Foreseeing from small pieces where a 2-RDM bound needs help: the π electrons of thymine with its H10–C1–C2–C3 dihedral at 0°

Thymine (C₅H₆N₂O₂, SMILES Cc1c[nH]c(=O)[nH]c1=O, with its heavy atoms numbered from the left), turned about its C1–C2 bond so that the dihedral H10–C1–C2–C3 is 0° (from 121°). Bond lengths in Å: C2–C3 1.35; C5–O6, C8–O9 1.21. We keep 10 electrons in 8 localized RHF/6-31G orbitals, and freeze the other 56. Filled in the mean field: 1 = p(N4), 2 = p(N7), 3 = π(C5–O6), 4 = π(C8–O9), 5 = π(C2–C3). Empty: 6 = π*(C2–C3), 7 = π*(C5–O6), 8 = π*(C8–O9).

H = Σ h_pq E_pq + ½ Σ (pq|rs)(E_pq E_rs − δ_qr E_ps), where E_pq = a_p†a_q + b_p†b_q, and a and b annihilate up and down electrons. Our bounds are for this finite model, defined by these rounded integrals, with h_pq = h_qp, (pq|rs) = (qp|rs) = (rs|pq) and all others zero. Repulsion integrals under 15 were replaced by their mean field. All energies are in millihartree.
h11 = −2898, h22 = −3004, h33 = −2724, h44 = −2612, h55 = −2561, h66 = −2231, h77 = −2544, h88 = −2398, h12 = −70, h13 = −72, h14 = 23, h15 = −81, h16 = −78, h17 = −21, h18 = 20, h23 = −72, h24 = −66, h25 = −64, h26 = 23, h27 = −5, h28 = 20, h34 = 6, h35 = 17, h36 = 17, h37 = −164, h38 = −15, h45 = −109, h46 = 3, h47 = −15, h48 = −148, h56 = 12, h57 = 25, h58 = −90, h67 = 5, h68 = −45, h78 = −8
(11|11) = 586, (11|22) = 228, (11|33) = 253, (11|44) = 149, (11|55) = 257, (11|66) = 314, (11|77) = 339, (11|88) = 183, (22|22) = 583, (22|33) = 253, (22|44) = 251, (22|55) = 211, (22|66) = 203, (22|77) = 342, (22|88) = 331, (33|33) = 618, (33|44) = 131, (33|55) = 150, (33|66) = 159, (33|77) = 476, (33|88) = 156, (44|44) = 597, (44|55) = 216, (44|66) = 197, (44|77) = 160, (44|88) = 485, (55|55) = 440, (55|66) = 442, (55|77) = 190, (55|88) = 272, (66|66) = 484, (66|77) = 204, (66|88) = 245, (77|77) = 516, (77|88) = 201, (88|88) = 523
(16|16) = 39, (17|17) = 47, (27|27) = 48, (28|28) = 42, (37|37) = 128, (48|48) = 136, (56|56) = 125, (58|58) = 26
(11|16) = 86, (11|17) = −84, (11|18) = 29, (11|27) = 28, (11|37) = 48, (11|46) = 17, (11|48) = 25, (11|56) = −52, (11|67) = −35, (22|17) = 28, (22|26) = −23, (22|27) = −85, (22|28) = −82, (22|37) = 50, (22|45) = 16, (22|48) = 47, (22|58) = 26, (22|78) = 35, (33|12) = 17, (33|16) = 25, (33|17) = 55, (33|27) = 56, (33|28) = −25, (33|36) = −17, (33|37) = −114, (33|38) = 15, (33|48) = 16, (33|57) = −22, (44|18) = −24, (44|25) = 16, (44|27) = −27, (44|28) = 53, (44|37) = 17, (44|45) = 18, (44|46) = −36, (44|47) = 15, (44|48) = −111, (44|56) = 34, (44|58) = 46, (55|16) = −43, (55|17) = −18, (55|28) = 16, (55|37) = 24, (55|48) = 42, (55|56) = 22, (55|57) = 20, (55|58) = −40, (55|68) = −24, (66|15) = 16, (66|16) = −38, (66|17) = −33, (66|37) = 26, (66|45) = −19, (66|46) = 20, (66|48) = 35, (66|56) = −19, (66|57) = 18, (66|58) = −46, (66|68) = −18, (77|12) = 19, (77|13) = 17, (77|16) = 37, (77|17) = 48, (77|23) = 17, (77|27) = 48, (77|28) = −39, (77|37) = 26, (77|48) = 25, (77|57) = −26, (88|18) = −23, (88|25) = 20, (88|27) = −39, (88|28) = 46, (88|37) = 25, (88|45) = 31, (88|46) = −22, (88|48) = 19, (88|56) = 47, (88|58) = 55
(13|37) = 25, (15|56) = −29, (16|17) = −19, (23|37) = 25, (24|48) = 26, (27|28) = 19, (45|48) = 15, (46|56) = −15, (56|68) = −29

We want to raise a lower bound on the energy E of the lowest singlet. In a large molecule, trying every condition would be too slow. Can small pieces of it, as in the method of increments, tell us which to add? The variational 2-RDM (two-electron reduced density matrix) lower bound, or bootstrap, is a semidefinite program. Its unknowns are the one- and two-body moments (expectation values), and it minimizes ⟨H⟩ under conditions that the true state meets. The moments that it finds, the minimizer, need not be those of any state. They can be taken real, and averaged over spin rotations. We start with the sum rules ⟨N⟩ = 10, ⟨E_pq N⟩ = 10⟨E_pq⟩ and ⟨S²⟩ = 0, and with ⟨O†O⟩ ≥ 0 for every O that removes two electrons (the P condition), adds two (Q) or moves one (G). At each step we try several further conditions, and keep the cheapest that gains at least two thirds as much as the best.

For orbital 1, say, α1 = a1†a1, β1 = b1†b1, α1′ = 1 − α1, n1 = E11, m1 = 2 − n1, S1 is its spin, and z1, s1 and d1 project on zero, single and double occupation. A configuration lists the number of electrons in each orbital. The upper bound comes from a truncated configuration-interaction (CI) trial state, here CI with at most two singly occupied orbitals, at −16444.566. Its main configurations, with their weights rounded down, are 22222000 92.0%, 22220200 2.6%, 22202002 2.0%, 22022020 1.5%, 22212001 0.25%, 22122010 0.18%. We build several such states with the help of full CI, which is affordable here, and pick one with a small error. Full CI also guides the search, by showing how much is left to gain. Numbers are computed in floating point unless they are called proved. Proved bounds are rounded outwards. Unproved energies and gains can be off by 1 in their last digit, as we round them so that they add up. Working uses the printed numbers, an expectation value given without working uses the unrounded moments, and a 0 may be a small number rounded.

We group each empty orbital with the filled one with which it has the largest exchange integral (pq|pq), which gives {1}, {2}, {3,7}, {4,8} and {5,6}. A piece is a few of these groups, with the other orbitals frozen at their mean-field occupations. P, Q and G are exact for two electrons or two holes, so the error starts with pairs of groups. We compare them with the lowest singlet of each such piece that has two to four empty orbitals.
piece | filled orbitals | largest integral that excites both | gap
{3,4,7,8} | π(C5–O6) and π(C8–O9) | none | 0.040
{3,5,6,7} | π(C5–O6) and π(C2–C3) | none | 0.010
{4,5,6,8} | π(C8–O9) and π(C2–C3) | (46|56) = −15 | 0.771
If these errors simply added, the whole bound's would be 0.821.

Step 1. P, Q and G give −16451.557, which leaves a gap of 6.991. We show a few of the moments, rounded, in units of 10⁻⁴. We mostly pick ones that differ a lot from the trial state's, or that a test below depends on.
moment | meaning | trial state | minimizer
d6 | π*(C2–C3) doubly occupied | 312 | 368
m5n7 | holes in π(C2–C3) times electrons in π*(C5–O6) | 28 | 345
n6n7 | electrons in π*(C2–C3) times electrons in π*(C5–O6) | 34 | 400
n6n8 | electrons in π*(C2–C3) times electrons in π*(C8–O9) | 38 | 283
n7n8 | electrons in π*(C5–O6) times electrons in π*(C8–O9) | 27 | 284
E86 | an electron from π*(C2–C3) to π*(C8–O9) | 105 | 202
E72² | a pair from p(N7) to π*(C5–O6) | −709 | −1123
Against the trial state, the minimizer changes the terms of H that move no electrons by +18.98. Among the others, it saves most on moving a pair from p(N7) to π*(C5–O6) (−1.99), then an electron from π*(C2–C3) to π*(C8–O9) (−1.87), then a pair from p(N4) to π*(C5–O6) (−1.78).
With K = n6 + n7 + n8 electrons excited, ⟨K(K − 1)⟩/⟨K⟩ would be 1 for double excitations alone. It is 1.06 in the trial state and 1.89 in the minimizer, whose excitations come in larger bunches.

To find the numbered tests, we scan thousands of simple inequalities at the minimizer, and pick a few that it breaks, favouring short ones with a large estimated gain.

Erdahl's T2 condition is ⟨O†O + OO†⟩ ≥ 0 for any sum O of products of a creator followed by two annihilators. The three-body terms cancel.
(1) This tests the amplitude for moving an electron from π*(C2–C3) to π*(C8–O9) with the T2 operators u = b6†a6a8, v = b8†a6a8 and w = b8†a5a6, writing (u,v) for ⟨u†v + vu†⟩.
(u,u) = ⟨α6β6′α8 + α6′β6α8′⟩ = ⟨½ n6 − d6 + ⅔ S6·S8⟩ = ½(794) − 368 + ⅔(−17) ≈ 17.7
(v,v) = ⟨α6α8β8′ + α6′α8′β8⟩ = ⟨½ n8 − d8 + ⅔ S6·S8⟩ = ½(639) − 280 + ⅔(−17) ≈ 28.2
(w,w) = ⟨α5α6β8′ + α5′α6′β8⟩ = ⟨½ n6 − ¼ m5n6 + ¼ m5n8 − ¼ n6n8 + ⅓ S5·S6 + ⅓ S5·S8 + ⅓ S6·S8⟩ = ½(794) − ¼(1353) + ¼(272) − ¼(283) + ⅓(−2) + ⅓(−9) + ⅓(−17) ≈ 47
(u,v) = ⟨b8†b6 − b8†b6α6 − b8†b6α8⟩ = ⟨½ E86 − ½ E86n8 − ½ n6E86⟩ = ½(202) − ½(51) − ½(68) = 41.5
(u,w) = ⟨a8†b8†b6a5⟩ = ⟨½ E85E86⟩ = ½(5) = 2.5
(v,w) = ⟨−a8†a5α6 + a8†a5β8⟩ = ⟨½ E85n8 − ⅙ E85n6 + ⅙ E65E86⟩ = ½(−10) − ⅙(91) + ⅙(−24) ≈ −24.2
For O = 2u − 2v − w, (O,O) = 4(17.7) + 4(28.2) + 47 − 8(41.5) − 4(2.5) + 4(−24.2) ≈ −208, which is impossible. The trial state gives 70.

T1 is like T2, but for products of three annihilators. Braces limit O to some orbitals. Doublet or quartet limits O to that spin. We can ask that a few orbitals have a positive reduced density matrix, with only the electron numbers and spins that the other orbitals can complete. Its higher moments are new unknowns, shared with any other condition on those orbitals.
A condition's cost is its number of Lagrange multipliers: one for an equation or inequality, and r(r + 1)/2 for each spin block with r rows, which makes 6304 for P, Q and G. Its gain is the rise in the bound when we add it and solve again. Its gain in its piece is defined in the same way, for the piece made of its own orbitals, with the conditions kept so far that lie there.
condition | cost | gain in its piece | gain
T1 on {3,4,7,8} | 220 | 0.008 | 0.000
T1 on {3,5,6,7} | 220 | 0.006 | 0.000
quartet T2 on {3,4,7,8} | 300 | 0.008 | 0.010
quartet T2 on {3,5,6,7} | 300 | 0.006 | 0.053
quartet T2 on {4,5,6,8} | 300 | 0.747 | 0.755
density matrix of {4,5,6,8} | 902 | 0.771 | 1.179
We keep the density matrix of {4,5,6,8}, and the gap falls to 5.812.

Step 2.
moment | meaning | trial state | minimizer
m2n8 | holes in p(N7) times electrons in π*(C8–O9) | 63 | 248
m5n7 | holes in π(C2–C3) times electrons in π*(C5–O6) | 28 | 291
n6n7 | electrons in π*(C2–C3) times electrons in π*(C5–O6) | 34 | 365
E32² | a pair from p(N7) to π(C5–O6) | 89 | 142
E72² | a pair from p(N7) to π*(C5–O6) | −709 | −1088
⟨K(K − 1)⟩/⟨K⟩ is 1.69, against 1.06 in the trial state.

The negative eigenvalues of the whole T1 matrix, over spin orbitals, add up to −1186 in those units, with most weight on products of the orbitals 568 (8%), 156 (8%), 268 (6%) and 468 (6%). Those of T2 add up to −8605, led by 4†28 (2%), 3†28 (2%), 7†48 (2%) and 6†56 (2%).

(2) This tests the amplitude for moving a pair from p(N7) to π(C5–O6) with the T2 operators u = b3†a2a8, v = b2†a2a3 and w = b2†a3a8.
(u,u) = ⟨α2β3′α8 + α2′β3α8′⟩ = ⟨½ m2 − ¼ m2m3 − ¼ m2n8 + ¼ m3n8 + ⅓ S2·S3 + ⅓ S2·S8 + ⅓ S3·S8⟩ = ½(143) − ¼(55) − ¼(248) + ¼(75) + ⅓(0) + ⅓(−7) + ⅓(−3) ≈ 11.2
(v,v) = ⟨α2β2′α3 + α2′β2α3′⟩ = ⟨½ m2 − z2 + ⅔ S2·S3⟩ = ½(143) − 62 + ⅔(0) = 9.5
(w,w) = ⟨β2′α3α8 + β2α3′α8′⟩ = ⟨½ m3 − ¼ m2m3 + ¼ m2n8 − ¼ m3n8 + ⅓ S2·S3 + ⅓ S2·S8 + ⅓ S3·S8⟩ = ½(386) − ¼(55) + ¼(248) − ¼(75) + ⅓(0) + ⅓(−7) + ⅓(−3) ≈ 219
(u,v) = ⟨−a8†b2†b3a3⟩ = ⟨−½ E23E83⟩ = −½(3) = −1.5
(u,w) = ⟨−a3†b3†b2a2⟩ = ⟨−½ E32²⟩ = −½(142) = −71
(v,w) = ⟨−a8†a2β2′ + a8†a2α3′⟩ = ⟨−½ E82m2 + ⅙ E82m3 + ⅙ E83E32⟩ = −½(−12) + ⅙(74) + ⅙(39) ≈ 24.8
For O = 3u − v + w, (O,O) = 9(11.2) + 9.5 + 219 − 6(−1.5) + 6(−71) − 2(24.8) ≈ −137, which is impossible. The trial state gives 98.

T2′ extends T2 by letting each of its two squares add its own single annihilators, on any of the same orbitals, to O.
condition | cost | gain in its piece | gain
T1 on {3,4,7,8} | 220 | 0.008 | 0.000
quartet T2 on {3,5,6,7} | 300 | 0.006 | 0.066
quartet T2 on {4,5,6,8} | 300 | 0.000 | 0.000
T1 on {1,3,5,6,7} | 875 | 0.894 | 0.172
density matrix of {3,4,7,8} | 902 | 0.040 | 0.320
quartet T2 on {1,3,5,6,7} | 1275 | 0.894 | 0.445
T2′ on {3,5,6,7} | 2928 | 0.010 | 0.098
The last addition has cut the gain of quartet T2 on {4,5,6,8} from 0.755 to 0.000. We keep the density matrix of {3,4,7,8}, and the gap falls to 5.492.

Step 3.
moment | meaning | trial state | minimizer
m2n7 | holes in p(N7) times electrons in π*(C5–O6) | 70 | 207
m2n8 | holes in p(N7) times electrons in π*(C8–O9) | 63 | 209
m5n7 | holes in π(C2–C3) times electrons in π*(C5–O6) | 28 | 240
n6n7 | electrons in π*(C2–C3) times electrons in π*(C5–O6) | 34 | 359
E71² | a pair from p(N4) to π*(C5–O6) | −684 | −1065
⟨K(K − 1)⟩/⟨K⟩ is 1.56, against 1.06 in the trial state.

(3) An odd number of electrons in p(N7), π*(C5–O6) and π*(C8–O9) leaves a net spin. With Y = m2 − n7 − n8 + 1 and T = S2 + S7 + S8, Y + 2Tz is odd, so its square is at least 1, and averaging over rotations gives 3Y² + 4T² ≥ 3.
⟨Y²⟩ = ⟨1 + 3 m2 − n7 − n8 + 2 z2 + 2 d7 + 2 d8 − 2 m2n7 − 2 m2n8 + 2 n7n8⟩ = 10000 + 3(131) − 520 − 609 + 2(56) + 2(233) + 2(261) − 2(207) − 2(209) + 2(141) = 9814
⟨T²⟩ = ⟨¾ s2 + ¾ s7 + ¾ s8 + 2 S2·S7 + 2 S2·S8 + 2 S7·S8⟩ = ¾(19) + ¾(54) + ¾(87) + 2(−3) + 2(−7) + 2(−5) = 90
⟨3Y² + 4T² − 3⟩ = 3(9814) + 4(90) − 30000 = −198, which is impossible. The trial state gives 99.

From here on, if no candidate gains much, we also try T2′ on one or two pieces of three groups, which we pick by an estimate on the whole molecule.
condition | cost | gain in its piece | gain
T1 on {3,4,7,8} | 220 | 0.000 | 0.000
quartet T2 on {3,5,6,7} | 300 | 0.006 | 0.084
T1 on {2,3,4,7,8} | 875 | 0.189 | 0.149
T1 on {2,3,5,6,7} | 875 | 0.020 | 0.000
quartet T2 on {1,3,5,6,7} | 1275 | 0.894 | 0.478
T2′ on {4,5,6,8} | 2928 | 0.000 | 0.000
T2′ on {1,4,5,6,8} | 10455 | 0.043 | 0.689
T2′ on {2,3,4,7,8} | 10455 | 0.294 | 0.700
We keep quartet T2 on {1,3,5,6,7}, and the gap falls to 5.014.

Step 4.
moment | meaning | trial state | minimizer
m2n8 | holes in p(N7) times electrons in π*(C8–O9) | 63 | 202
m5n7 | holes in π(C2–C3) times electrons in π*(C5–O6) | 28 | 191
n6n7 | electrons in π*(C2–C3) times electrons in π*(C5–O6) | 34 | 298
E82 | an electron from p(N7) to π*(C8–O9) | 37 | 130
E32² | a pair from p(N7) to π(C5–O6) | 89 | 130
Against the trial state, the minimizer changes the terms of H that move no electrons by +14.98. Among the others, it saves most on moving an electron from p(N7) to π*(C8–O9) (−1.66), then an electron from π*(C2–C3) to π*(C8–O9) (−1.55), then a pair from p(N4) to π*(C5–O6) (−1.45).
⟨K(K − 1)⟩/⟨K⟩ is 1.48, against 1.06 in the trial state.

The negative eigenvalues of T1 add up to −928, led by 278 (15%), 156 (9%), 568 (7%) and 468 (7%). Those of T2 add up to −6086, led by 3†28 (2%), 7†56 (2%), 1†28 (2%) and 4†27 (2%).

(4) This tests the amplitude for moving a pair from p(N7) to π(C5–O6) with the T2′ operators u = E32a8, v = E23a8 and w = m3a8.
(u,u) = ⟨m2 − ½ m2m3 − ½ m2n8 + ½ m3n8 − 2 S2·S3⟩ = 129 − ½(41) − ½(202) + ½(24) − 2(−1) = 21.5
(v,v) = ⟨m3 − ½ m2m3 + ½ m2n8 − ½ m3n8 − 2 S2·S3⟩ = 379 − ½(41) + ½(202) − ½(24) − 2(−1) = 449.5
(w,w) = ⟨m3 + 2 z3⟩ = 379 + 2(174) = 727
(u,v) = ⟨E32²⟩ = 130
(u,w) = ⟨E32 + m3E32 − ½ E32n8⟩ = 37 + 27 − ½(4) = 62
(v,w) = ⟨m3E32 + ½ E32n8⟩ = 27 + ½(4) = 29
For O = 11u − 3v − w, (O,O) = 121(21.5) + 9(449.5) + 727 − 66(130) − 22(62) + 6(29) = −2396, which is impossible. The trial state gives 2576.

condition | cost | gain in its piece | gain
quartet T2 on {3,4,7,8} | 300 | 0.000 | 0.000
quartet T2 on {4,5,6,8} | 300 | 0.000 | 0.000
T1 on {3,4,5,6,7,8} | 2695 | 0.138 | 0.041
T2′ on {3,5,6,7} | 2928 | 0.010 | 0.021
T2′ on {1,3,5,6,7} | 10455 | 0.199 | 0.635
T2′ on {1,4,5,6,8} | 10455 | 0.043 | 0.537
T2′ on {2,3,4,7,8} | 10455 | 0.294 | 0.678
T2′ on {2,4,5,6,8} | 10455 | 0.095 | 0.678
We keep T2′ on {2,3,4,7,8}, and the gap falls to 4.336.

Step 5.
moment | meaning | trial state | minimizer
n6 | electrons in π*(C2–C3) | 648 | 774
m5n7 | holes in π(C2–C3) times electrons in π*(C5–O6) | 28 | 200
n6n7 | electrons in π*(C2–C3) times electrons in π*(C5–O6) | 34 | 280
E86 | an electron from π*(C2–C3) to π*(C8–O9) | 105 | 198
E65² | a pair from π(C2–C3) to π*(C2–C3) | −3283 | −3383
⟨K(K − 1)⟩/⟨K⟩ is 1.43, against 1.06 in the trial state.

condition | cost | gain in its piece | gain
quartet T2 on {3,4,7,8} | 300 | 0.000 | 0.000
quartet T2 on {3,5,6,7} | 300 | 0.006 | 0.000
quartet T2 on {4,5,6,8} | 300 | 0.000 | 0.000
T1 on {1,3,4,7,8} | 875 | 0.003 | 0.000
T1 on {2,4,5,6,8} | 875 | 0.014 | 0.166
T1 on {3,4,5,6,7,8} | 2695 | 0.138 | 0.080
T2′ on {1,3,5,6,7} | 10455 | 0.199 | 0.559
T2′ on {1,4,5,6,8} | 10455 | 0.043 | 0.466
T2′ on {2,4,5,6,8} | 10455 | 0.095 | 0.462
We keep T2′ on {1,3,5,6,7}, and the gap falls to 3.777.

Step 6.
moment | meaning | trial state | minimizer
n6 | electrons in π*(C2–C3) | 648 | 770
n8 | electrons in π*(C8–O9) | 508 | 603
n6n7 | electrons in π*(C2–C3) times electrons in π*(C5–O6) | 34 | 162
E86 | an electron from π*(C2–C3) to π*(C8–O9) | 105 | 202
E65² | a pair from π(C2–C3) to π*(C2–C3) | −3283 | −3390
⟨K(K − 1)⟩/⟨K⟩ is 1.30, against 1.06 in the trial state.

The negative eigenvalues of T1 add up to −615, led by 568 (13%), 468 (10%), 156 (9%) and 567 (7%). Those of T2 add up to −3469, led by 7†56 (2%), 8†68 (2%), 8†78 (2%) and 6†56 (2%).

condition | cost | gain in its piece | gain
quartet T2 on {3,4,7,8} | 300 | 0.000 | 0.000
T1 on {1,3,4,7,8} | 875 | 0.003 | 0.000
T1 on {1,3,5,6,7} | 875 | 0.002 | 0.000
density matrix of {3,5,6,7} | 902 | 0.010 | 0.036
quartet T2 on {1,4,5,6,8} | 1275 | 0.030 | 0.074
quartet T2 on {2,4,5,6,8} | 1275 | 0.033 | 0.120
T2′ on {1,4,5,6,8} | 10455 | 0.043 | 0.289
T2′ on {2,3,5,6,7} | 10455 | 0.028 | 0.016
T2′ on {2,4,5,6,8} | 10455 | 0.095 | 0.475
T2′ on {3,4,5,6,7,8} | 30201 | 0.190 | 0.586
We keep T2′ on {2,4,5,6,8}, and the gap falls to 3.302.

At five of the six steps, a condition with the largest gain in its piece also gained most in the whole. But at one of those steps it shared that largest gain with one that did worse in the whole. These six additions cost 34444. Leaving out each addition in turn would lose 0.069, 0.010, 0.000, 0.474, 0.572 and 0.475. So quartet T2 on {1,3,5,6,7} could now be dropped. For comparison, P, Q and G would leave 3.046 with all of T1 at a cost of 15792, or 0.577 with all of T2′ at a cost of 164856.

For the conditions that we kept, the Lagrange multipliers write H as a constant plus terms with nonnegative expectation values (a sum-of-squares certificate, too long to print). Rounding them and the trial state, checking in exact arithmetic and rounding the result outwards proves −16447.868 ≤ E ≤ −16444.565.
Evaluating the certificate in the trial state shows where the remaining gap is, rounded so as to add up: 0.282 in P, 0.381 in Q, 0.904 in G, 0.177 in the density matrix of {4,5,6,8}, 0.038 in the density matrix of {3,4,7,8}, 0.027 in quartet T2 on {1,3,5,6,7}, 0.399 in T2′ on {2,3,4,7,8}, 0.601 in T2′ on {1,3,5,6,7} and 0.493 in T2′ on {2,4,5,6,8}. Full CI gives −16444.952, so 0.386 of the gap is the trial state's own error.